Zero-range trimers of one atom each of ¹⁷⁴Yb, ⁸⁷Rb and ⁵³Cr

One atom each of ¹⁷⁴Yb, ⁸⁷Rb and ⁵³Cr are at rest in the continuum, with orbital angular momentum L = 0. Units are such that ħ²/2m = 53/174, 53/87 and 1. The ¹⁷⁴Yb–⁸⁷Rb, ¹⁷⁴Yb–⁵³Cr and ⁸⁷Rb–⁵³Cr pairs have zero-range s-wave forces, which act only while the third particle's wave number q is below Λ = 1. The scattering length is a₁ = −20, −100, −3000, ∞, 5000, 300 or 10 for the first, with a₂ = −300 and a₃ = ∞. Enclose the trimers' energies E = −B.

Bounds and ranges are rounded outwards (lower ends down, upper ends up), with λ and each entry of Schur's maximum rounded up. Percentage excesses come from the printed bounds.

Counting levels. Below the dimer threshold, the number of levels under −B equals the number of eigenvalues above 1 of the Skorniakov–Ter-Martirosian kernel K(q, q′) on 0 < q < Λ (Birman–Schwinger). With k = ħ²/2m, a pair ij and its spectator l have kinetic energy κp² + νq², where κ = kᵢ + kⱼ and ν = kₗ + kᵢkⱼ/κ, and d(q) is the pair's inverse scattering amplitude. Passing a particle k from a pair κ to a pair κ′ contributes w/(π sin φ) times the Legendre function Q₀(z) = artanh(1/z), where sin φ = k/√(κκ′) and w counts the exchanges:
¹⁷⁴Yb–⁸⁷Rb has κ = 53/58 and ν ≈ 1.203, so d₁(q) = √(1.317q² + (58/53)B) − 1/a₁;
¹⁷⁴Yb–⁵³Cr has κ = 227/174 and ν ≈ 0.8427, so d₂(q) = √(0.6459q² + 0.7665B) − 1/a₂;
⁸⁷Rb–⁵³Cr has κ = 140/87 and ν ≈ 0.6832, so d₃(q) = √(0.4245q² + (87/140)B) − 1/a₃;
w = 1 and sin φ ≈ 0.2790 give K₁₂ ≈ 1.141 Q₀[((227/174)q² + (53/58)q′² + B)/((53/87)qq′)]/√(d₁(q) d₂(q′));
w = 1 and sin φ ≈ 0.5024 give K₁₃ ≈ 0.6336 Q₀[((140/87)q² + (53/58)q′² + B)/((106/87)qq′)]/√(d₁(q) d₃(q′));
w = 1 and sin φ ≈ 0.6902 give K₂₃ ≈ 0.4612 Q₀[((140/87)q² + (227/174)q′² + B)/(2qq′)]/√(d₂(q) d₃(q′)).
K is symmetric, and its other blocks vanish. These decimals are rounded, and everything is calculated from the unrounded κ, ν and sin φ.

Scale invariance. At B = 1/a = 0 and without the cut-off, each block multiplies q^(is − 1/2) by 2w sinh(φs)/[s sin 2φ cosh(πs/2)], with q measured in units of √κ. At s = 0 these form the matrix [0, 1.0553, 1.2117; 1.0553, 0, 1.5252; 1.2117, 1.5252, 0], whose top eigenvalue is at most λ = 2.539. It falls to 1 at s₀ ∈ [1.05328, 1.05329], so when every a is infinite there is an Efimov tower, with energy ratios tending to exp(2π/s₀) ≈ 389.7. Since Q₀ is positive and falls as B grows, Schur's test rules out levels below −B if d(q) ≥ λq√(ν/κ) for all q < Λ. Take a₁ = ∞. The worst q is Λ, so B ≤ max of κ(λΛ√(ν/κ) + 1/a)² − νΛ², that is of 6.56, 4.58 and 3.73.

Sharper tests. A trace of K² or K⁴ below 1 also excludes levels. For two-sided bounds, K is interpolated at n Gauss points on each of about 6 panels (more at shallower depths). Analyticity bounds the error in the Hilbert–Schmidt norm by a δ ∝ 3⁻ⁿ, and no eigenvalue moves by more. For the lowest level:
test | B ≥ | B ≤ | its excess over the best lower bound | time
Schur's test | – | 6.56 | 14359% | <0.01 s
tr K² < 1 | – | 0.0971 | 114% | 0.1 s
tr K⁴ < 1 | – | 0.0526 | 16% | 0.1 s
n = 7, δ ≈ 0.074 | 0.020 | 0.066 | 45% | 0.3 s
n = 10, δ ≈ 0.0027 | 0.0447 | 0.0461 | 1.6% | 0.2 s
n = 14, δ ≈ 3.4×10⁻⁵ | 0.045360 | 0.045377 | 0.019% | 0.3 s
n = 19, δ ≈ 1.4×10⁻⁷ | 0.04536852 | 0.04536869 | 0.00037% | 0.4 s
At that level K's largest eigenvalues in size are about 1.000, −0.610, −0.391, 0.193 and −0.126; all but the 1 are slack in the traces. The leading eigenvector is 28% ¹⁷⁴Yb–⁸⁷Rb, 35% ¹⁷⁴Yb–⁵³Cr and 37% ⁸⁷Rb–⁵³Cr. As the depth below threshold shrinks, the three highest eigenvalues rise (uncertified; the trace runs over all, unrounded):
depth | first | second | third | tr K²
5 | 0.0395 | 0.00016 | 1.1×10⁻⁶ | 0.002383
0.5 | 0.3627 | 0.0201 | 0.00144 | 0.2011
0.05 | 0.9756 | 0.1819 | 0.0355 | 1.505
0.005 | 1.457 | 0.4808 | 0.1507 | 3.633
0.0005 | 1.758 | 0.7954 | 0.3275 | 5.884
5×10⁻⁶ | 2.029 | 1.247 | 0.6966 | 9.717
5×10⁻⁸ | 2.084 | 1.417 | 0.9251 | 12.01

The spectrum, with n = 19 (14 for the last column) and up to five levels. Depths are measured from the threshold.
a₁ | threshold B | depths of the levels | any other is shallower than
−20 | 0 | [0.04035, 0.04036]; [4.583×10⁻⁶, 4.585×10⁻⁶] | 1×10⁻⁹
−100 | 0 | [0.04429, 0.04430]; [4.742×10⁻⁵, 4.743×10⁻⁵] | 1×10⁻⁹
−3000 | 0 | [0.04533, 0.04534]; [8.692×10⁻⁵, 8.693×10⁻⁵] | 1×10⁻⁹
∞ | 0 | [0.04536, 0.04537]; [8.882×10⁻⁵, 8.883×10⁻⁵]; [3.219×10⁻⁹, 3.220×10⁻⁹] | 1×10⁻⁹
5000 | 3.655×10⁻⁸ | [0.04539, 0.04540]; [8.995×10⁻⁵, 8.996×10⁻⁵]; [9.695×10⁻⁹, 9.697×10⁻⁹] | 1×10⁻⁹
300 | 1.015×10⁻⁵ | [0.04572, 0.04573]; [0.0001005, 0.0001006] | 1×10⁻⁹
10 | 0.009138 | [0.04937, 0.04938] | 9×10⁻⁷